Is Seidl's plan optimal for two electrons with a softened Coulomb repulsion?

On a continuous line, the unit cells from x = 0 to 11 have constant densities ρ = A 0.1, B 0.2, C 0.2, D 0.3, E 0.3, F 0.3, G 0.2, H 0.1, J 0.1, K 0.1, L 0.1. Pairs at distance d repel with w = 1/√(d² + 12.25). V is the least mean repulsion of any plan, a joint distribution of the 2 positions with density ρ.

Bounds on V are rounded outwards (lower ones down, upper ones up), and percentages come from the printed numbers. Numbers after “at least” are rounded down, and those after “within” up, as is the constant κ.

With ∫xρ = 9.8 and ∫x²ρ ≈ 62.07, the mean d² of a pair is at most 2(62.07 − 96.04/2) = 28.1, which would need a fixed centre of mass. As w is falling and convex in d², V ≥ 0.157.

The running totals of ρ are 0.1, 0.3, 0.5, 0.8, 1.1, 1.4, 1.6, 1.7, 1.8, 1.9, 2. Seidl's plan puts particles where they reach t and t + 1, for t uniform in (0, 1), moving linearly through
t | positions | repulsion, at the unrounded positions
0 | 0, 4.67 | 0.171
0.1 | 1, 5 | 0.188
0.3 | 2, 5.67 | 0.197
0.4 | 2.5, 6 | 0.202
0.5 | 3, 6.5 | 0.202
0.6 | 3.33, 7 | 0.197
0.7 | 3.67, 8 | 0.180
0.8 | 4, 9 | 0.164
0.9 | 4.33, 10 | 0.150
1 | 4.67, 11 | 0.138
Integrating over t gives V ≤ 0.18268844. The plan would be optimal if w were convex in d, but w is concave below d ≈ 2.47. The tangent at d = 4.46 stays under w down to 0, and using it on that stretch makes w convex and gives V ≥ 0.18185447. The two differ because neighbours come within 3.50.

A plan on cell centres becomes a continuous one, with the same distances, when all particles slide together across their cells. This one gives V ≤ 0.18421:
probability | cells | d | repulsion, rounded
0.1 | AF | 5 | 0.16385
0.2 | BF | 4 | 0.18814
0.2 | CG | 4 | 0.18814
0.1 | DH | 4 | 0.18814
0.1 | DJ | 5 | 0.16385
0.1 | DK | 6 | 0.14396
0.1 | EE | 0 | 0.28571
0.1 | EL | 6 | 0.14396

For a lower bound, take any plan and round each coordinate up or down at random, independently and without bias, to a mesh of spacing h. That adds a variance of h²/6 on average, so if w″ ≤ κ the repulsion rises by at most κh²/6 for each pair. Here w″ peaks at d² = 18.375, and κ = 0.00473 suffices. Whatever the plan, each cell's weight goes equally to its ends, giving node occupations m. So for any potential u on the nodes, the rounded plan costs at least the mesh bound, Σmu + min(repulsion − Σu), minimized over all their configurations. For h = 1, with an optimal u rounded:
x = 0, 1, 2, 3, 4, 5, 6, 7, 8, 9, 10, 11: m = 0.05, 0.15, 0.2, 0.25, 0.3, 0.3, 0.25, 0.15, 0.1, 0.1, 0.1, 0.05; u = 0.01988, 0.04418, 0.07248, 0.10127, 0.12556, 0.14175, 0.11345, 0.08467, 0.06037, 0.03607, 0.01619, 0
Rounded down, Σmu is 0.179953 and the minimum is 0.002204, with particles at 3 and 7.

Finer meshes, with upper bounds from sliding plans across cells of side h (the best of which stands for V in gap/V), give
h | nodes | mesh bound | κh²/6, rounded up | V ≥ | V ≤ | gap/V | time
1 | 12 | 0.18215 | 0.00079 | 0.18136 | 0.18421 | 1.6% | 0.01 s
1/2 | 23 | 0.18244 | 0.00020 | 0.18224 | 0.18303 | 0.43% | <0.01 s
1/4 | 45 | 0.182604 | 0.000050 | 0.182554 | 0.182686 | 0.072% | <0.01 s
1/8 | 89 | 0.182611 | 0.000013 | 0.182598 | 0.182632 | 0.019% | 0.03 s
1/16 | 177 | 0.1826136 | 0.0000031 | 0.1826105 | 0.1826187 | 0.0045% | 0.05 s
1/32 | 353 | 0.18261414 | 0.00000077 | 0.18261337 | 0.18261554 | 0.0012% | 0.1 s

In the finest mesh plan, particles can coincide, and the centre of mass has variance 2.2, against 2.3 in Seidl's. A particle's mean distance to its nearest neighbour, by its cell, is (uncertified)
cell | A | B | C | D | E | F | G | H | J | K | L
Seidl's plan | 4.33 | 3.83 | 3.54 | 4.08 | 5.22 | 3.75 | 3.54 | 4.00 | 4.67 | 5.33 | 6.00
mesh plan | 4.42 | 3.92 | 3.65 | 4.30 | 4.54 | 3.88 | 3.65 | 4.08 | 4.75 | 5.42 | 6.08

The best of these bounds are 0.18261337 ≤ V ≤ 0.18261554, so Seidl's plan is too high by at least 0.039%. Changing the range in w = 1/√(d² + s), and taking the better of the mesh h = 1/16 and the bounds from Seidl's plan:
s | V ≥ | V ≤ | Seidl's plan | which is
1 | 0.2344 | 0.2345 | 0.2345 | optimal, as the tangent at d = 1.28 leaves w unchanged at all its distances
4 | 0.2163 | 0.2164 | 0.2164 | optimal, as the tangent at d = 2.55 leaves w unchanged at all its distances
30.25 | 0.14220 | 0.14222 | 0.14384 | too high by at least 1.1%
110.25 | 0.08662 | 0.08663 | 0.08812 | too high by at least 1.7%